Partition function of an Ising ferromagnet on a 2×3×3 cubic block

Spins σ = ±1 on sites a to r have H = −ΣJσσ′ over 33 bonds.
J = 1: ab, ac, ag, bd, bh, cd, ce, ci, df, dj, ef, ek, fl, gh, gi, gm, hj, hn, ij, ik, io, jl, jp, kl, kq, lr, mn, mo, np, op, oq, pr, qr
Bound ln Z at kT = 2.

Bounds are rounded outwards (lower ones down, upper ones up), and the gaps between them come from the printed numbers.

As a trial state, keep only the tree ag, bh, cd, dj, ef, fl, gh, hj, hn, ij, jl, jp, kl, mn, op, pr, qr. Correlations multiply along it, with t = tanh(1/2) = 0.4621, so the other bonds' J⟨σσ⟩ are: ab via gh, t³; ac via ghjd, t⁵; bd via hj, t³; ce via djlf, t⁵; ci via dj, t³; df via jl, t³; ek via fl, t³; gi via hj, t³; gm via hn, t³; ik via jl, t³; io via jp, t³; kq via ljpr, t⁵; lr via jp, t³; mo via nhjp, t⁵; np via hj, t³; oq via pr, t³. Gibbs–Bogoliubov adds (12t³ + 4t⁵)/T to 18 ln 2 + 17 ln cosh(1/2), so ln Z ≥ 15.152. Retuning the tree's correlations gives 17.616, with jp moving most, to 0.99.

If a random tree contains each bond with probability ρ, then H is the mean of tree models with couplings J/ρ, and convexity bounds ln Z from above. With the two trees
ac, bd, bh, cd, df, ef, ek, gh, gm, hn, ij, io, jl, kq, op, oq, pr
ab, ag, ce, ci, dj, fl, gh, gi, hj, ik, jp, kl, lr, mn, mo, np, qr
equally likely, ln Z ≤ 18 ln 2 + 16 ln cosh(1) + ln cosh(1/2) ≤ 19.538. Over all 49,766,400 spanning trees, ρ is the effective resistance: 2/5 on ij; 331/720 on ci, dj, gi, hj, ik, io, jl, jp; 17/36 on cd, gh, kl, op; about 0.55 on ac, ag, bd, bh, ce, df, ek, fl, gm, hn, kq, lr, mo, np, oq, pr; 407/720 on ab, ef, mn, qr. The unrounded values give 19.504.

Any n sites can hold Σρ ≤ n − 1, and within that limit the best ρ evens out |J|/ρ. The densest part is the whole graph, with Σ|J| = 33 for 17 tree bonds. So ln Z ≤ 18 ln 2 + 17 ln cosh(33/34) ≤ 19.474, whatever the signs.

Splitting Z by the relative signs of some spins merges them into one, which feels the sum of their fields. Each line bounds one branch's ln Z with its own best ρ, after any constant ΣJσσ′/T among the merged spins.
a = i: field b + 2c + 2g + j + k + o; 17 ln 2 + 16 ln cosh(33/32) ≤ 19.1081
a = −i: field b − j − k − o; 17 ln 2 + 16 ln cosh(29/32) ≤ 17.6126
a = i = d: field 2b + 3c + f + 2g + 2j + k + o; 16 ln 2 + ln cosh(3/2) + 4 ln cosh(9/8) + 10 ln cosh(21/20) ≤ 18.7978
a = i = −d: field c − f + 2g + k + o; 16 ln 2 + ln cosh(1) + 13 ln cosh(12/13) + ln cosh(1/2) ≤ 16.5387
a = −i = d: field 2b + c + f − k − o; 16 ln 2 + ln cosh(1) + 14 ln cosh(25/28) ≤ 16.4904
a = −i = −d: field −c − f − 2j − k − o; 16 ln 2 + ln cosh(1) + 9 ln cosh(17/18) + 4 ln cosh(7/8) + ln cosh(1/2) ≤ 16.5418
The table sums Z over these branches and those of further splits, giving each its own retuned tree for the lower bound. The spins are picked greedily for the upper bound, in an untimed search. Gaps are relative to ln Z − 18 ln 2, which by enumeration is 5.579.
spins merged | ln Z ≥ | ln Z ≤ | gap | time
ai | 17.822 | 19.311 | 27% | 0.2 s
aid | 17.849 | 19.067 | 22% | 0.3 s
aidl | 17.887 | 18.836 | 17% | 0.6 s
aidlq | 17.927 | 18.613 | 12% | 1 s
aidlqh | 17.957 | 18.486 | 9.5% | 2 s
aidlqhp | 17.987 | 18.277 | 5.2% | 3 s
aidlqhpe | 18.022 | 18.166 | 2.6% | 4 s

Of 20 rings of 4 bonds, none is frustrated. Enumeration gives the levels −33 (×2), −27 (×16), −25 (×24), −23 (×36), … and ln Z = 18.056. Bethe's choice ρ = 1 gives 16.440, which the bounds already show to be too low. At other temperatures, without branching, ln Z is bounded as follows.
T | tree ≥ | exact | reweighted ≤
8 | 12.61 | 12.74 | 12.98
4 | 13.06 | 13.59 | 14.41
1 | 33.71 | 33.72 | 34.04
1/2 | 66.69 | 66.69 | 66.71